Handy–Bessis bounds for a linear rotor in the potential 20 cos²θ − 4 cos³θ, with M = 0

A linear rigid rotor at an angle θ to a field has H = J² + V, with V = 20 cos²θ − 4 cos³θ, in units of its rotational constant. Its angular momentum about the field is M = 0, and J is not truncated. Bound the lowest level of this sector, E₀.

Bounds, including derived ones, are rounded outwards (lower ones down, upper ones up). Widths and widening factors come from the printed numbers.

Let z = cos θ, with a prime for d/dz. The lowest state has no node, so μₜ = ∫zᵗψ dz are the moments of a positive measure. For a test function h, (H − E)h = R with
  R = (z² − 1)h″ + 2zh′ + (−4z³ + 20z² − E)h.
At E = E₀, ∫Rψ dz = 0. Taking h = zᵗ gives
  −4μₜ₊₃ + 20μₜ₊₂ + [t(t + 1) − E]μₜ − t(t − 1)μₜ₋₂ = 0
With μ₀ = 1, in terms of E, μ₁ and μ₂,
  μ₃ = −0.25E + 5μ₂
  μ₄ = −1.25E + 0.5μ₁ − 0.25Eμ₁ + 25μ₂
  μ₅ = −0.5 − 6.25E + 2.5μ₁ − 1.25Eμ₁ + 126.5μ₂ − 0.25Eμ₂
  μ₆ = (−40 − 512E + E² + 176μ₁ − 100Eμ₁ + 10360μ₂ − 40Eμ₂)/16

Their Hankel matrix must be positive, also when weighted by 1 − z². For instance,
  μ₂μ₄ − μ₃² = (−E² + 20Eμ₂ + 8μ₁μ₂ − 4Eμ₁μ₂)/16 ≥ 0
Where that fails, some h has R > 0, which the integral above forbids at E₀. At E = 1.4,
  h = z³ − 2000z² + 2700
  h′ = 3z² − 4000z
  h″ = 6z − 4000
  R = −4z⁶ + 8020z⁵ − 40000z⁴ − 10789.4z³ + 44800z² − 6z + 220
R is positive for −1 < z < 1, with minimum 220 at z ≈ 6.70×10⁻⁵. As h > 0 too, the local energy E + R/h exceeds E, and E₀ > 1.4 (Barta).
At E = 3.57,
  h = z⁷ − 40z⁶ − 4z⁵ + 140z⁴ − 5z³ − 201z² + 12.7z + 112.4
  h′ = 7z⁶ − 240z⁵ − 20z⁴ + 560z³ − 15z² − 402z + 12.7
  h″ = 42z⁵ − 1200z⁴ − 80z³ + 1680z² − 30z − 402
  R = −4z¹⁰ + 180z⁹ − 784z⁸ − 587.57z⁷ + 1282.8z⁶ + 556.28z⁵ − 570.6z⁴ − 157.75z³ + 79.57z² + 10.061z + 0.732
R is positive for −1 < z < 1, with minimum 0.35 at z ≈ 0.515. Also h > 0, so E₀ > 3.57.
At E = 4.3,
  h = z⁵ − 200z⁴ + 20z³ + 430z² − 30z − 230
  h′ = 5z⁴ − 800z³ + 60z² + 860z − 30
  h″ = 20z³ − 2400z² + 120z + 860
  R = −4z⁸ + 820z⁷ − 4080z⁶ − 1294.3z⁵ + 5580z⁴ + 454z³ − 1469z² − 51z + 129
R is positive for −1 < z < 1, with minimum 17 at z ≈ 0.394. Here h changes sign at z ≈ −0.907. Kept only where h < 0, so that hR < 0, the test function is a trial state of energy below E, so E₀ < 4.3.
At E = 3.67,
  h = −z⁷ + 40z⁶ + 5z⁵ − 130z⁴ + 4.3z³ + 186.5z² − 10.24z − 102.24
  h′ = −7z⁶ + 240z⁵ + 25z⁴ − 520z³ + 12.9z² + 373z − 10.24
  h″ = −42z⁵ + 1200z⁴ + 100z³ − 1560z² + 25.8z + 373
  R = 4z¹⁰ − 180z⁹ + 780z⁸ + 567.67z⁷ − 1084z⁶ − 486.35z⁵ + 448.06z⁴ + 139.979z³ − 50.255z² − 8.6992z + 2.2208
R is positive for −1 < z < 1, with minimum 0.059 at z ≈ 0.219. Here h < 0, so the local energy E + R/h is below E, and E₀ < 3.67.
The table has the best bounds found as more moments are used, each with an exactly checked h. Diagonalization guides the search for E. The interval's width is relative to the first excitation energy in this sector, E₁ − E₀ ≈ 7.44.

moments up to | matrix size | E₀ | width | seconds
z⁴ | 3 | [−0.1, 17.0] | 2.3 | 0.05
z⁶ | 4 | [1.6, 6.6] | 0.67 | 0.03
z⁸ | 5 | [3.33, 4.13] | 0.11 | 0.03
z¹⁰ | 6 | [3.588, 3.659] | 0.0095 | 0.04
z¹² | 7 | [3.6267, 3.6306] | 5.2×10⁻⁴ | 0.05
z¹⁴ | 8 | [3.62838, 3.62850] | 1.6×10⁻⁵ | 0.06
z¹⁶ | 9 | [3.6284450, 3.6284467] | 2.3×10⁻⁷ | 0.07

With moments up to z¹⁰: leaving out the matrix weighted by 1 − z² widens the interval to [1.9, 5.8], by a factor of 55.

Perturbation theory about the free rotor multiplies its lowest state by 1 + h₁ + h₂ + …, with
  h₁ = (3z − 10z² + z³)/3
  h₂ = (−4200z + 3268z² − 2450z³ + 3384z⁴ − 630z⁵ + 30z⁶)/945
Its partial sums, of the terms as rounded, compare with the best bounds on E₀ as follows.

order | energy term | sum | (sum − nearer bound)/(E₁ − E₀)
0 and 1 | 20/3 ≈ 6.67 | 6.67 | 0.41
2 | −6536/945 ≈ −6.92 | −0.25 | −0.52
3 | 15808/1701 ≈ 9.29 | 9.04 | 0.73
4 | ≈ −14.46 | −5.42 | −1.2
5 | ≈ 21.26 | 15.84 | 1.6
6 | ≈ 0.49 | 16.33 | 1.7

Let E* be the lowest level for M = 1. With test functions (1 − z²)^(1/2) h,
  R = (z² − 1)h″ + 4zh′ + (−4z³ + 20z² + 2 − E)h
  −4μₜ₊₃ + 20μₜ₊₂ + [(t + 1)(t + 2) − E]μₜ − t(t − 1)μₜ₋₂ = 0
  μ₃ = 0.5 − 0.25E + 5μ₂
  μ₄ = 2.5 − 1.25E + 1.5μ₁ − 0.25Eμ₁ + 25μ₂
  μ₅ = 12 − 6.25E + 7.5μ₁ − 1.25Eμ₁ + 128μ₂ − 0.25Eμ₂
At E = 4.7,
  h = −z⁵ + 100z⁴ − 200z² + 14.6z + 147.9
  h′ = −5z⁴ + 400z³ − 400z + 14.6
  h″ = −20z³ + 1200z² − 400
  R = 4z⁸ − 420z⁷ + 2000z⁶ + 762.7z⁵ − 1528.4z⁴ − 279.6z³ + 298z² + 18.98z + 0.67
R is positive for −1 < z < 1, with minimum 0.37 at z ≈ −0.0308. Also h > 0, so E* > 4.7.
At E = 5.1,
  h = z⁵ − 100z⁴ + 6z³ + 250z² − 14z − 172
  h′ = 5z⁴ − 400z³ + 18z² + 500z − 14
  h″ = 20z³ − 1200z² + 36z + 500
  R = −4z⁸ + 420z⁷ − 2024z⁶ − 843.1z⁵ + 2566z⁴ + 477.4z³ − 515z² − 48.6z + 33.2
R is positive for −1 < z < 1, with minimum 2.5 at z ≈ 0.308. Here h < 0, so the local energy E + R/h is below E, and E* < 5.1.
Moments up to z¹⁶ put E* in [4.82490905, 4.82490936], and E* − E₀ in [1.19646235, 1.19646436].